How a Zeeman field on C4 polarizes the rest of NH₂CHCHCHCHNH₂

C₄H₈N₂ is the planar all-trans zigzag NH₂–CH–CH–CH–CH–NH₂, numbered 1 to 6 in that order. Its chain bonds lie in the yz plane at ±30° to +y, with the even atoms towards +z, and all its angles are 120°. Its bonds, and their symmetric copies, are N1–C2 = 1.39, C2–C3 = 1.36, C3–C4 = 1.46, N–H = 1.01 and C–H = 1.09 Å. Ĥ is the Coulomb Hamiltonian of 8 π electrons (38 more are frozen) in 6 orbitals: π₁² π₂² π₃² π₄² of Hartree–Fock (RHF) in cc-pVDZ, and the 2 virtual π combinations closest to the STO-3G space. Its rounded integrals define a finite-basis problem, not the continuum one. Energies are in Eh, with totals counted from E(RHF) = −264.989 Eh. The Fock levels are π₁ −0.489 (23% each on N1 and N6), π₂ −0.468 (34% each on N1 and N6), π₃ −0.351 (26% each on C3 and C4), π₄ −0.220, π₅ 0.270 (32% each on C2 and C5) and π₆ 0.415 (30% each on C3 and C4). Percentages are uncertified weights of orbitals on atoms and, below, of vectors in excitations i → a of the RHF determinant (only the largest are listed).

ψ is the lowest of 57 ¹Ag states (in C₂h), with energy E₀. Let O_b be the π spin S_z on atom b, in Löwdin-orthogonalized projections of the valence STO-3G functions. Adding −εO_a to Ĥ, where a is C4, changes ⟨O_b⟩ by εR_b to first order. Bound R_b, first when b is N6. Bounds are rounded outwards. Widths are taken from the printed bounds; other table entries, intermediate steps and diagnostics use unrounded values.

As an exception, the self-response's ratio to the uncoupled one comes from the printed numbers. Its range is rounded outwards.

R_b = 2⟨f|K⁻¹|g⟩, where K = Ĥ − E₀, and f and g are O_aψ and O_bψ, both triplets. An untimed diagonalization, then verified, supplies ψ and the gap in K ⪰ Δ for each symmetry in which f has a part:
symmetry | states | lowest state | Δ | f consists of | ‖f‖ | ‖g‖ | ⟨f, g⟩
³Ag | 51 | 48% π₄ → π₆ | 0.238 | 47% π₄ → π₆ and 30% π₃ → π₅ | 0.2624 | 0.1233 | −0.0067
³Bu | 54 | 83% π₄ → π₅ | 0.167 | 49% π₃ → π₆ and 23% π₄ → π₅ | 0.3021 | 0.1257 | −0.0083

For any x and y, with residuals r = f − Kx and s = g − Ky, J = ⟨f, y⟩ + ⟨x, s⟩ is off by ⟨r|K⁻¹|s⟩. As ‖2K⁻¹ − 1/Δ‖ ≤ 1/Δ, R_b lies in 2J + (⟨r, s⟩ ± ‖r‖‖s‖)/Δ, summed over symmetries (Barnsley–Robinson). With x = y = 0 this is (−0.006701 ± 0.2624×0.1233)/0.238 + (−0.008332 ± 0.3021×0.1257)/0.167 ≈ [−0.45, 0.29]. Taking x = f/ω, with f's mean excitation energy ω = 0.246 and 0.299, and y likewise, gives −0.1605 + (0.0002217 ± 0.05497×0.02455)/0.238 + (−0.002348 ± 0.1617×0.03384)/0.167 ≈ [−0.213, −0.135]. Later rows make J stationary in larger spaces: the span of O_cψ over all atoms c, or excitations of the determinant. Widths are relative to the uncertified R_b = −0.193.
x and y | dimension | ms | 2J | centre shift | ± | R_b | relative width | R_a
x = y = 0 | 0 | 2 | 0 | −0.078 | 0.363 | [−0.45, 0.29] | 383% | [0.00, 1.68]
x ∝ f, y ∝ g | 2 | 2 | −0.1605 | −0.0131 | 0.0384 | [−0.213, −0.135] | 40% | [1.17, 1.51]
span of all O_cψ | 5 | 3 | −0.1927 | −0.0005 | 0.006 | [−0.200, −0.187] | 6.7% | [1.339, 1.385]
singles | 8 | 2 | −0.164 | −0.066 | 0.15 | [−0.39, −0.07] | 166% | [1.15, 2.08]
up to doubles | 42 | 3 | −0.166 | −0.066 | 0.132 | [−0.37, −0.09] | 145% | [1.17, 2.06]
up to triples | 90 | 3 | −0.19292 | 0.00048 | 0.00061 | [−0.1931, −0.1918] | 0.67% | [1.3520, 1.3536]

The 5 vectors made from the correlated ψ give an interval 22 times narrower than the 42 excitations of the determinant.

For all atoms, beside the uncertified sum over uncoupled RHF orbitals:
b | bonds from C4 | ⟨f, g⟩ | uncoupled | x ∝ f, y ∝ g | span of all O_cψ | up to triples | first of all the trial spaces to fix the sign
C4 | 0 | 0.1601 | 0.355 | [1.17, 1.51] | [1.339, 1.385] | [1.3520, 1.3536] | x ∝ f, y ∝ g
C3 | 1 | −0.0224 | −0.023 | [−0.37, −0.02] | [−0.240, −0.194] | [−0.2138, −0.2122] | x ∝ f, y ∝ g
C5 | 1 | −0.1336 | −0.289 | [−1.40, −1.03] | [−1.272, −1.229] | [−1.2446, −1.2418] | x ∝ f, y ∝ g
C2 | 2 | 0.0094 | 0.006 | [0.03, 0.41] | [0.232, 0.275] | [0.2497, 0.2524] | x ∝ f, y ∝ g
N6 | 2 | −0.0150 | −0.051 | [−0.213, −0.135] | [−0.200, −0.187] | [−0.1931, −0.1918] | x ∝ f, y ∝ g
N1 | 3 | 0.0016 | 0.001 | [−0.011, 0.067] | [0.038, 0.051] | [0.0441, 0.0454] | span of all O_cψ

Alternation of the sign with the number of bonds provably fails at N6 and N1. By the best bounds on R_a, the self-response is 3.80 to 3.82 times the uncoupled one.